Bose–Hubbard model on the breathing pyrochlore lattice at fixed chemical potential: moment bootstrap

Each site of the infinite breathing pyrochlore lattice (up and down tetrahedra share corners) holds any number of bosons, n = b†b. A site has 3 up bonds and 3 down bonds.
H = −Σ_up (b_i†b_j + h.c.) − 3 Σ_down (b_i†b_j + h.c.) + 20 Σ n_i(n_i − 1) − 14 Σ n_i.
Bound e, the lowest energy per site over all particle numbers.

Bounds and proved ranges are rounded outwards (lower ends down, upper ends up). Gaps come from the rounded bounds.

For a first lower bound, dropping (b_i − b_j)†(b_i − b_j) ≥ 0 from every bond leaves 20n(n − 1) − 26n on each site. For n = 0, 1, 2, … this convex function starts 0, −26, −12, 42, so e ≥ −26.

Trial states give the upper bounds −15.86 from a mean-field product with ⟨n⟩ = 1.01 and |⟨b⟩| = 0.76; −16.41 from a product of clusters of 4 sites.

The bootstrap works with the moments of a large periodic lattice's ground state, which stays a ground state when averaged over the space group, complex conjugation and the global phase. Let 1 be a neighbour of site 0 across an up bond and 2 be a neighbour across a down bond, and average over the choices. Then
e = −14⟨n⟩ + 20⟨b†²b²⟩ − 3⟨b₀†b₁⟩ − 9⟨b₀†b₂⟩.
Minimizing this under constraints that the ground state obeys gives a lower bound. For any operators O, the matrix ⟨O†O′⟩ is positive (positivity), and ⟨[H, O]⟩ = 0 (stationarity). As no O can lower the energy, the matrix G(O, O′) = ½⟨O†[H, O′] + O′†[H, O]⟩ is positive too (stability). For example,
G(b, b) = 14⟨n⟩ − 40⟨b†²b²⟩ + 3⟨b₀†b₁⟩ + 9⟨b₀†b₂⟩
G(b†, b†) = −14 + 66⟨n⟩ + 40⟨b†²b²⟩ − 3⟨b₀†b₁⟩ − 9⟨b₀†b₂⟩
G(n, n) = 3⟨b₀†b₁⟩ + 9⟨b₀†b₂⟩
G(b², b²) = −12⟨b†²b²⟩ − 80⟨b†³b³⟩ + 6⟨b₀†²b₀b₁⟩ + 18⟨b₀†²b₀b₂⟩
G(b†b², b†b²) = −26⟨b†²b²⟩ − 106⟨b†³b³⟩ − 40⟨b†⁴b⁴⟩ + 6⟨b₀†²b₀b₁⟩ + 18⟨b₀†²b₀b₂⟩ + 3⟨b₀†³b₀²b₁⟩ + 9⟨b₀†³b₀²b₂⟩
G(b†², b†²) = 24 + 528⟨n⟩ + 492⟨b†²b²⟩ + 80⟨b†³b³⟩ − 12⟨b₀†b₁⟩ − 36⟨b₀†b₂⟩ − 6⟨b₀†²b₀b₁⟩ − 18⟨b₀†²b₀b₂⟩
G(b, b†b²) = −26⟨b†²b²⟩ − 40⟨b†³b³⟩ + 3⟨b₀†²b₀b₁⟩ + 9⟨b₀†²b₀b₂⟩

The first rung is positivity for the operators 1, b₀², b₀³, and b, b† and n on site 0 and its 6 neighbours. Later rungs add stationarity and stability, which grow with the moments in use, and these groups of operators with their adjoints (not counting any that the first rung has):
hops (12 operators): b_i†b_j, n_j on bonds at site 0
far (36 operators): b within two steps
cubics (62 operators): b_i, n_i b_i, n_i b_j, b_i†b_j² on the hops' bonds
pairs (25 operators): b_i², b_i b_j there
quartics (37 operators): b_i†²b_i², b_i†²b_i b_j, n_i n_j there
integers: ⟨O†(n₀ − m)(n₀ − m − 1)O′⟩ is positive, for m = 0…3 and O of degree 2 or less
Each dual certificate is checked in interval arithmetic. Its residual is controlled by a priori bounds ⟨b†ᵏbᵏ⟩ ≤ 1.7, 1.1, 0.52, 0.36, … for k = 1, 2, …, which follow from G(bᵏ, bᵏ) ≥ 0.

Each row keeps the earlier constraints. Where there was a choice, the first column shows the gap that each candidate would leave, and the best was taken. Gaps to −16.41 are relative to the size of the best trial state's hopping energy, which is 6.97.
gap if added | added | moments | largest matrix | e ≥ | gap | seconds (other candidates excluded)
– | first rung | 11 | 8 | −26.46 | 144% | 0.03
– | stationarity and stability | 24 | 8 | −26.46 | 144% | 0.03
hops 24%, far 144%, cubics 23%, pairs 144%, quartics 106%, integers 138% | cubics | 110 | 38 | −18.01 | 23% | 0.1
hops 16%, far 22%, pairs 21%, quartics 15%, integers 18% | quartics | 264 | 45 | −17.49 | 15% | 0.3
hops 11%, far 14%, pairs 15%, integers 15% | hops | 874 | 57 | −17.19 | 11% | 3
far 8.3%, pairs 11%, integers 11% | far | 1350 | 57 | −16.99 | 8.3% | 9
pairs 8.2%, integers 8.0% | integers | 1350 | 57 | −16.97 | 8.0% | 9
– | pairs | 1350 | 57 | −16.97 | 8.0% | 9
The last rung has 148 stationarity equations. Its gap is 19% without stability, 16%* without quartics, 12% without cubics, 11% without hops, 11% without far, 8.2% without stationarity, 8.2% without integers and still 8.0% without pairs. An asterisk means that the solver stalled short of the optimum, and the entry is the best that was certified with those constraints or some of them.

Some optimal moments of the first and last rungs follow. They are uncertified, and quantities at an optimum use their unrounded values. Extremizing a moment on the last rung, with the energy held below the best trial state's, proves a range for it. A dash marks a first-rung moment that isn't in e, or a range that wasn't calculated.
moment | first rung | last rung | proved range
⟨n⟩ | 1.15 | 1.02 | 0.93 to 1.11
⟨b†²b²⟩ | 0.17 | 0.23 | 0.11 to 0.34
⟨b₀†b₁⟩ | 1.15 | 0.54 | 0.15 to 0.70
⟨b₀†b₂⟩ | 1.150 | 0.632 | –
⟨n₀n₁⟩ | – | 1.014 | –
⟨b†³b³⟩ | – | 0.014 | –
At the last optimum, G(b, b†b²)² ≤ G(b, b) G(b†b², b†b²) reads 2.00² ≤ 12.4 × 2.07. The bounds leave open whether the density is exactly 1. In all, −16.97 ≤ e ≤ −16.41. Fitted to the last rung's moments, the operator A ≈ b₀ + 2.47n₀b₀ − 0.13 Σ_up b_j − 0.41 Σ_down b_j + 0.028n₀ Σ_up b_j + 0.031n₀ Σ_down b_j + 0.053 Σ_up n_j b_j − 0.62 Σ_down n_j b_j has ⟨A†A⟩ = 0.0029 before rounding, against 1.0 for its first term alone, so its square is a nearly tight constraint.

With stationarity, stability, cubics, quartics and hops added, at other chemical potentials:
coefficient of Σ n | e ≥ | trial state's e | ⟨n⟩
6 | −1.53 | −1.27 | 0.27 to 0.52
−4 | −7.99 | −7.29 | 0.64 to 0.96
−24 | −28.32 | −27.50 | 1.07 to 1.41
−34 | −42.24 | −41.16 | 1.33 to 1.70